# A lower bound from separate bonds, with squares for the couplings between them: one C–C σ bond and one C–S π bond of the cation CC=[SH+]

The cation C₂H₅S⁺ (SMILES CC=[SH+], with its heavy atoms numbered from the left). Bond lengths in Å: C1–C2 1.44; C2–S 1.64. We keep 4 electrons in 4 atom-centred combinations of RHF/cc-pVDZ orbitals, and freeze the other 28. They are 1 = sp(C1→C2), 2 = sp(C2→C1), 3 = p(C2), 4 = p(S). Only the Coulomb integrals (pp|qq) and the larger exchange integrals (pq|pq) are kept, and the mean field of the others is included in h.

H = Σ h_pq E_pq + ½ Σ (pq|rs) (E_pq E_rs − δ_qr E_ps), where E_pq = a†_p↑ a_q↑ + a†_p↓ a_q↓. It is defined by these rounded integrals, in units of 5 millihartree, with h_pq = h_qp and (pq|rs) = (qp|rs) = (rs|pq). Any others are zero.
h11 = −334, h22 = −400, h33 = −361, h44 = −307, h12 = −99, h34 = −23
(11|11) = 161, (11|22) = 104, (11|33) = 78, (11|44) = 41, (22|22) = 167, (22|33) = 122, (22|44) = 54, (33|33) = 121, (33|44) = 57, (44|44) = 97
(23|23) = 13

Proved bounds are rounded outwards, the gaps between them come from the printed numbers, and a number after “at most” is rounded up. Means, estimates and other approximate numbers below are rounded one at a time, so a list of them can miss its exact total in the last digit, and one that shows as zero may just be small. The bounds and gains that are used to compare choices come from unrounded coefficients, so a proof with rounded ones can differ from them. Choices that are combined are tuned again together, so their gains do not simply add.

The aim is to bound the lowest energy E of 4 electrons from below, while solving nothing larger than two orbitals. Write E12 for E_pq with p = 1 and q = 2, n1 = E11, T12 = E12 + E21, d1 = n1 (n1 − 1)/2 for double occupation, and |X|² = X†X.

An exchange integral K = (pq|pq) contributes −½ K n_p n_q − 2K S_p·S_q + K P_pq to H, where S_p is the spin in orbital p and P_pq = (E_pq² + E_qp²)/2 moves a pair. Between fragments, count its first term as part of the Coulomb repulsion.

## Choosing the fragments

Keep together pairs of orbitals that form bonds in the Hartree–Fock state, and give each fragment the number of electrons that it has there, rounded:
A: orbitals 1 and 2, joined by h12 = −99, with two electrons
B: orbitals 3 and 4, joined by h34 = −23, with two electrons
Solving each bond in the mean field of the rest gives occupations near m = (0.9, 1.1, 0.5, 1.5). The potential that these put on each orbital from the other fragments is (100.5, 138.75, 197.25, 96.3). Measure each fragment's excess of electrons Q, and each bond's dipole D, from them:
QA = n1 + n2 − 2, QB = n3 + n4 − 2
DA = (n1 − n2)/2 + 0.1, DB = (n3 − n4)/2 + 0.5

Then, with the mean field's double counting as the constant,
H = −243.075 + HA + HB + W − 26 S2·S3 + 13 P23
HA = −233.5 n1 − 261.25 n2 + 161 d1 + 167 d2 + 104 n1 n2 − 99 T12
HB = −163.75 n3 − 210.7 n4 + 121 d3 + 97 d4 + 57 n3 n4 − 23 T34
W = 72.125 QA QB + 49.25 QA DB − 25.25 QB DA − 24.5 DA DB

## A trial state

Each bond's lowest singlet comes from a 3 × 3 matrix. With the electrons created in the order of their orbitals, up before down, the fragments' states are close to
φA = 39|20⟩ + 50|↑↓⟩ − 50|↓↑⟩ + 48|02⟩, with ⟨HA⟩ ≈ −562.14 and ⟨DA²⟩ ≈ 0.43
φB = 11|20⟩ + 36|↑↓⟩ − 36|↓↑⟩ + 50|02⟩, with ⟨HB⟩ ≈ −356.96 and ⟨DB²⟩ ≈ 0.30
From the unrounded means, their product Φ has an energy of about −1162.19. Mixing in a little of what the couplings do to it, in amounts that are tuned numerically with the whole of H, gives
ψ = (1 + 0.07 DA DB) Φ
and summing exactly over its determinants shows that E ≤ −1162.43.

## A first bound

Each P_pq − 2 S_p·S_q is at least −1, as its two parts act on different occupations, so the exchange contributes at least −13. W has only cross terms, and since 2xy ≥ −x² − y², it becomes a sum of squares once enough of each Q² and D² is added. What is added is subtracted from that fragment's Hamiltonian. The amounts are tuned numerically. A Q² costs nothing so long as the fragment still prefers its own number of electrons, but a D² costs its mean value, so the tuning keeps those small.

Completing squares exactly, with the last Q eliminated, confirms that
W + 106.2 QA² + 48.5 QB² + 16.4 DA² + 25.2 DB² ≥ 0.
Subtract from each fragment's Hamiltonian all the terms that were added for it to complete squares, and also μQ, with μ = −71, which changes nothing as the Q add up to zero. Its lowest levels with each number of electrons, rounded down, are then these.

| fragment | 0 | 1 | 2 | 3 | 4 |
| --- | --- | --- | --- | --- | --- |
| A | −566.97 | −528.60 | −569.24 | −509.02 | −528.47 |
| B | −342.30 | −344.77 | −365.00 | −361.22 | −361.20 |

Adding the lowest of each gives E ≥ −243.075 − 13 − 569.24 − 365 = −1190.315.

The lower bound is at most 27.89 below the upper bound. Evaluating each nonnegative part in ψ shows where that slack lies.

| part | slack |
| --- | --- |
| the bound on the exchange | 13.00 |
| the quadratic form | 14.02 |
| fragment A, above its lowest level | 0.26 |
| fragment B, above its lowest level | 0.60 |
| rounding of the total and of the rows above | 0.01 |

## What to improve

The couplings lower the energy from Φ to ψ by only about 0.24, as they act at second order, while this bound pays for them at first order. The cure is to use squares whose large part gives zero on Φ.

With the best coefficients, better squares would gain this much (computed, not proved).

| better squares for | gain |
| --- | --- |
| the exchange | 9.98 |
| the dipoles | 13.25 |

Treat the exchange and the dipoles. Together they could gain about 24.84.

Besides rounding, two things can make a proof fall short: its tuning leaves safety margins, and it doesn't split a coupling between two fragments if either unrounded part would be under a fifth of it.

## Squares for the exchange

The spin S_p of one orbital in a bond turns the bond's singlet into its triplet. So does the anti-Hermitian spin current S_pq − S_qp, where S_pq = ½ a_p† σ a_q with σ the Pauli matrices. A combination Y of the two annihilates the singlet if, apart from its sign, the current's coefficient is the covalent amplitude divided by the sum of the ionic ones. Rounding that gives
Y2 = S2 + 0.57(S12 − S21)

For a spin S_r in another fragment, summing over components, |α Y_p + ½ τ S_r|²/α = τ S_p·S_r + α |Y_p|² + (τ²/4α) S_r², and α can grow until an excited level of p's fragment comes down to its ground state. With tuned values, and rounding up,
−26 S2·S3 + 122|Y2|² + 1.39 S3² ≥ 0

Removing a pair from orbital p, with b_p = a_p↓ a_p↑, either starts from Q > 0 in its fragment or ends at Q < −1. With brackets for the projectors on these, and e_p = 1 − n_p + d_p for an empty orbital, the squares |α b_p [Q > 0] + τ b_q|²/α + |α′ b_p† [Q < −1] + τ b_q†|²/α′ give, after rounding up,
9 P23 + 99 d2 [QA > 0] + 0.82 d3 + 100 e2 [QA < −1] + 0.81 e3 ≥ 0
4 P23 + 29 d3 [QB > 0] + 0.56 d2 + 69 e3 [QB < −1] + 0.24 e2 ≥ 0

## Squares for the dispersion

Give half of each product of two dipoles to each of its bonds. The terms of W with a dipole are then Σ D V, where the fields are
VA = −25.25 QB − 12.25 DB
VB = 49.25 QA − 12.25 DA
D doesn't vanish on a bond's state φ, but the anti-Hermitian current E_pq − E_qp excites φ in nearly the same way. So R = D + y (E_pq − E_qp) nearly annihilates it, when y minimizes the length of Rφ:
RA = DA − 0.43(E12 − E21), with ⟨|RA|²⟩ ≈ 0.000 in φA
RB = DB − 0.33(E34 − E43), with ⟨|RB|²⟩ ≈ 0.021 in φB
The current drops out of the cross term of the square w |R + V/2w|² = w |R|² + D V + V²/4w, because it commutes with V. That replaces D V by −V²/4w, a polarization energy, and subtracts w |R|² from the bond's Hamiltonian. So w can grow until that brings one of the bond's other levels down to φ. Tuning all the coefficients together gives w = 90.1 for A and w = 32.7 for B. What is left of W is its terms with two Q, which we call W′.

## The improved bound

Completing squares exactly, with the last Q eliminated, confirms that
W′ − VA²/360.4 − VB²/130.8 + 81.7 QA² + 36.5 QB² + 2.2 DA² + 0.7 DB² ≥ 0.
Subtract from each fragment's Hamiltonian all the terms that were added for it to complete squares, and also μQ, with μ = −66, which changes nothing as the Q add up to zero. Its lowest levels with each number of electrons, rounded down, are then these.

| fragment | 0 | 1 | 2 | 3 | 4 |
| --- | --- | --- | --- | --- | --- |
| A | −559.97 | −562.26 | −563.32 | −561.64 | −540.79 |
| B | −356.16 | −324.82 | −359.02 | −357.85 | −355.07 |

Adding the lowest of each gives E ≥ −243.075 − 563.32 − 359.02 = −1165.415.

The lower bound is at most 2.99 below the upper bound. Evaluating each nonnegative part in ψ shows where that slack lies.

| part | slack |
| --- | --- |
| the squares for S2·S3 | 0.52 |
| the squares for P23 | 0.59 |
| the square with RA | 0.03 |
| the square with RB | 0.96 |
| the quadratic form | 0.53 |
| fragment A, above its lowest level | 0.07 |
| fragment B, above its lowest level | 0.27 |
| rounding of the total and of the rows above | 0.02 |

## Result

So, rounding outwards, −1165.42 ≤ E ≤ −1162.43 is proved for this Hamiltonian. The window is 2.99 wide (about 15 millihartree). Diagonalizing in floating point gives E ≈ −1162.69, which isn't part of the proof.

# The same method for 6 electrons in 5 orbitals of formamidine with its H4–N1–C–N3 dihedral at 180°

Formamidine (CH₄N₂, SMILES NC=N, with its heavy atoms numbered from the left), turned about its N1–C bond so that the dihedral H4–N1–C–N3 is 180° (from 8°). Bond lengths in Å: C–N3 1.26; N1–H4 1.01. We keep 6 electrons in 5 atom-centred combinations of RHF/6-31G* orbitals, and freeze the other 18. They are 1 = sp(N1→H4), 2 = s(H4), 3 = p(N1), 4 = p(C), 5 = p(N3). Only the Coulomb integrals (pp|qq) and the larger exchange integrals (pq|pq) are kept, and the mean field of the others is included in h. Off-diagonal elements of h that are smaller than 20 millihartree are dropped.

H = Σ h_pq E_pq + ½ Σ (pq|rs) (E_pq E_rs − δ_qr E_ps), where E_pq = a†_p↑ a_q↑ + a†_p↓ a_q↓. It is defined by these rounded integrals, in units of 5 millihartree, with h_pq = h_qp and (pq|rs) = (qp|rs) = (rs|pq). Any others are zero.
h11 = −606, h22 = −412, h33 = −538, h44 = −393, h55 = −342, h12 = −88, h13 = −4, h34 = −28, h35 = 6, h45 = −34
(11|11) = 190, (11|22) = 107, (11|33) = 137, (11|44) = 64, (11|55) = 41, (22|22) = 160, (22|33) = 80, (22|44) = 47, (22|55) = 32, (33|33) = 135, (33|44) = 66, (33|55) = 43, (44|44) = 126, (44|55) = 72, (55|55) = 141
(13|13) = 14

The aim is to bound the lowest energy E of 6 electrons from below, while solving nothing larger than two orbitals.

## Choosing the fragments

Keep together pairs of orbitals that form bonds in the Hartree–Fock state, and give each fragment the number of electrons that it has there, rounded:
A: orbitals 1 and 2, joined by h12 = −88, with two electrons
B: orbital 3, with two electrons
C: orbitals 4 and 5, joined by h45 = −34, with two electrons
Solving each bond in the mean field of the rest gives occupations near m = (1.2, 0.8, 2, 0.8, 1.2). The potential that these put on each orbital from the other fragments is (360.4, 236, 324.4, 246.4, 160.8). Measure each fragment's excess of electrons Q, and each bond's dipole D, from them:
QA = n1 + n2 − 2, QB = n3 − 2, QC = n4 + n5 − 2
DA = (n1 − n2)/2 − 0.2, DC = (n4 − n5)/2 + 0.2

Then, with the mean field's double counting as the constant,
H = −830.08 + HA + HB + HC + W − 4 T13 − 28 T34 + 6 T35 − 28 S1·S3 + 14 P13
HA = −245.6 n1 − 176 n2 + 190 d1 + 160 d2 + 107 n1 n2 − 88 T12
HB = −213.6 n3 + 135 d3
HC = −146.6 n4 − 181.2 n5 + 126 d4 + 141 d5 + 72 n4 n5 − 34 T45
W = 105 QA QB + 46 QA QC + 19 QA DC + 54.5 QB QC + 50 QB DA + 23 QB DC + 13 QC DA + 8 DA DC

## A trial state

Each bond's lowest singlet comes from a 3 × 3 matrix. With the electrons created in the order of their orbitals, up before down, the fragments' states are close to
φA = 50|20⟩ + 47|↑↓⟩ − 47|↓↑⟩ + 30|02⟩, with ⟨HA⟩ ≈ −465.49 and ⟨DA²⟩ ≈ 0.39
φB = |2⟩, with ⟨HB⟩ ≈ −292.20
φC = 25|20⟩ + 50|↑↓⟩ − 50|↓↑⟩ + 42|02⟩, with ⟨HC⟩ ≈ −301.75 and ⟨DC²⟩ ≈ 0.30
From the unrounded means, their product Φ has an energy of about −1889.52. Mixing in a little of what the couplings do to it, in amounts that are tuned numerically with the whole of H, gives
ψ = (1 + 0.03 E13 + 0.29 E43 − 0.09 E53) Φ
and summing exactly over its determinants shows that E ≤ −1903.82.

## A first bound

Each T lies between −2 and 2, so the hops between fragments contribute at least −76. Each P_pq − 2 S_p·S_q is at least −1, as its two parts act on different occupations, so the exchange contributes at least −14.

Completing squares exactly, with the last Q eliminated, confirms that
W + 91.5 QA² + 81.3 QB² + 13.4 QC² + 12.2 DA² + 3.8 DC² ≥ 0.
Subtract from each fragment's Hamiltonian all the terms that were added for it to complete squares, and also μQ, with μ = 18, which changes nothing as the Q add up to zero. Its lowest levels with each number of electrons, rounded down, are then these.

| fragment | 0 | 1 | 2 | 3 | 4 |
| --- | --- | --- | --- | --- | --- |
| A | −330.49 | −381.60 | −470.42 | −446.14 | −467.69 |
| B | −289.20 | −276.90 | −292.20 | none | none |
| C | −17.76 | −198.22 | −302.94 | −281.89 | −190.36 |

Adding the lowest of each gives E ≥ −830.08 − 76 − 14 − 470.42 − 292.2 − 302.94 = −1985.64.

The lower bound is at most 81.82 below the upper bound.

| part | slack |
| --- | --- |
| the bound on the hops | 52.06 |
| the bound on the exchange | 14.00 |
| the quadratic form | 10.62 |
| fragment A, above its lowest level | 0.15 |
| fragment B, above its lowest level | 2.02 |
| fragment C, above its lowest level | 2.96 |
| rounding of the total and of the rows above | 0.01 |

## What to improve

The couplings lower the energy from Φ to ψ by only about 14.30, as they act at second order, while this bound pays for them at first order.

For the hops, it may help to use each bond's bonding and antibonding orbitals, which are nearly full and nearly empty unless the bond is stretched. Name them after the bond, with a star for antibonding. Before normalizing, simple ones are
A = (4, 3) and A* = (3, −4) on orbitals 1 and 2, with ⟨nA*⟩ ≈ 0.02 in φA
C = (3, 4) and C* = (4, −3) on orbitals 4 and 5, with ⟨nC*⟩ ≈ 0.09 in φC
Between the normalized orbitals, the hops are
−3.2 T(A, 3) − 2.4 T(A*, 3) − 12 T(3, C) − 26 T(3, C*)

With the best coefficients, better squares would gain this much (computed, not proved).

| better squares for | gain |
| --- | --- |
| the hops as they stand | 45.10 |
| the hops in terms of bonding and antibonding orbitals | 43.42 |
| the exchange | 12.84 |
| the dipoles | 5.64 |

Combined with the exchange and the dipoles, the two ways of treating the hops would gain about 73.52 and 71.37 in all, when tuned together. Treat the hops as they stand, the exchange and the dipoles.

## Squares for the charge transfer

Let [Q > 0] and [Q < 0] project on too many and too few electrons in the fragment of orbital p. Removing an electron from p either starts from Q > 0 or ends at Q < 0, so, summing over spin,
|α a_p [Q > 0] + τ a_q|²/α + |α′ a_p† [Q < 0] − τ a_q†|²/α′ = τ T_pq + α n_p [Q > 0] + (τ²/α) n_q + α′ (2 − n_p) [Q < 0] + (τ²/α′)(2 − n_q).
The terms with α and α′ act only on ionized fragments, whose levels have room to come down. A hop's coefficient can be split into a part τ for each of its ends, to use the room in both fragments. With tuned values, and rounding up,
−3 T13 + 9.7 n1 [QA > 0] + 0.93 n3 + 98(2 − n1) [QA < 0] + 0.1(2 − n3) ≥ 0
−T13 + 1.7(2 − n3) [QB < 0] + 0.59(2 − n1) ≥ 0
−28 T34 + 59(2 − n3) [QB < 0] + 13.29(2 − n4) ≥ 0
6 T35 + 9.66(2 − n3) [QB < 0] + 3.73(2 − n5) ≥ 0

## Squares for the exchange

The spin S_p of one orbital in a bond turns the bond's singlet into its triplet. So does the anti-Hermitian spin current S_pq − S_qp, where S_pq = ½ a_p† σ a_q with σ the Pauli matrices. A combination Y of the two annihilates the singlet if, apart from its sign, the current's coefficient is the covalent amplitude divided by the sum of the ionic ones. Rounding that gives
Y1 = S1 − 0.59(S12 − S21)

The spin of a filled or empty orbital gives zero on Φ as it is, so there Y_p = S_p. With tuned values, and rounding up,
−28 S1·S3 + 24.9|Y1|² + 7.88 S3² ≥ 0

Removing a pair from orbital p, with b_p = a_p↓ a_p↑, either starts from Q > 0 in its fragment or ends at Q < −1. With brackets for the projectors on these, and e_p = 1 − n_p + d_p for an empty orbital, the squares |α b_p [Q > 0] + τ b_q|²/α + |α′ b_p† [Q < −1] + τ b_q†|²/α′ give
14 P13 + 21.3 e3 [QB < −1] + 9.21 e1 ≥ 0

## Squares for the dispersion

The terms of W with a dipole are then Σ D V, where the fields are
VA = 50 QB + 13 QC + 4 DC
VC = 19 QA + 23 QB + 4 DA
D doesn't vanish on a bond's state φ, but the anti-Hermitian current E_pq − E_qp excites φ in nearly the same way. So R = D + y (E_pq − E_qp) nearly annihilates it, when y minimizes the length of Rφ:
RA = DA − 0.41(E12 − E21), with ⟨|RA|²⟩ ≈ 0.001 in φA
RC = DC − 0.33(E45 − E54), with ⟨|RC|²⟩ ≈ 0.006 in φC
Tuning all the coefficients together gives w = 113 for A and w = 41.9 for C.

## The improved bound

Completing squares exactly, with the last Q eliminated, confirms that
W′ − VA²/452 − VC²/167.6 + 49.3 QA² + 62 QB² + 0.5 DA² + 0.5 DC² ≥ 0.
Subtract from each fragment's Hamiltonian all the terms that were added for it to complete squares, and also μQ, with μ = 60, which changes nothing as the Q add up to zero. Its lowest levels with each number of electrons, rounded down, are then these.

| fragment | 0 | 1 | 2 | 3 | 4 |
| --- | --- | --- | --- | --- | --- |
| A | −288.13 | −464.99 | −467.43 | −466.90 | −406.34 |
| B | −290.22 | −292.90 | −294.06 | none | none |
| C | 84.26 | −170.62 | −321.09 | −320.65 | −222.30 |

Adding the lowest of each gives E ≥ −830.08 − 467.43 − 294.06 − 321.09 = −1912.66.

The lower bound is at most 8.84 below the upper bound.

| part | slack |
| --- | --- |
| the squares for T13 | 2.29 |
| the squares for T34 | 1.74 |
| the squares for T35 | 0.73 |
| the squares for S1·S3 | 0.78 |
| the squares for P13 | 1.06 |
| the square with RA | 0.54 |
| the square with RC | 0.46 |
| the quadratic form | 0.49 |
| fragment A, above its lowest level | 0.05 |
| fragment B, above its lowest level | 0.15 |
| fragment C, above its lowest level | 0.55 |

## Result

So −1912.66 ≤ E ≤ −1903.82 is proved for this Hamiltonian. The window is 8.84 wide (about 44 millihartree). Diagonalizing in floating point gives E ≈ −1905.12, which isn't part of the proof.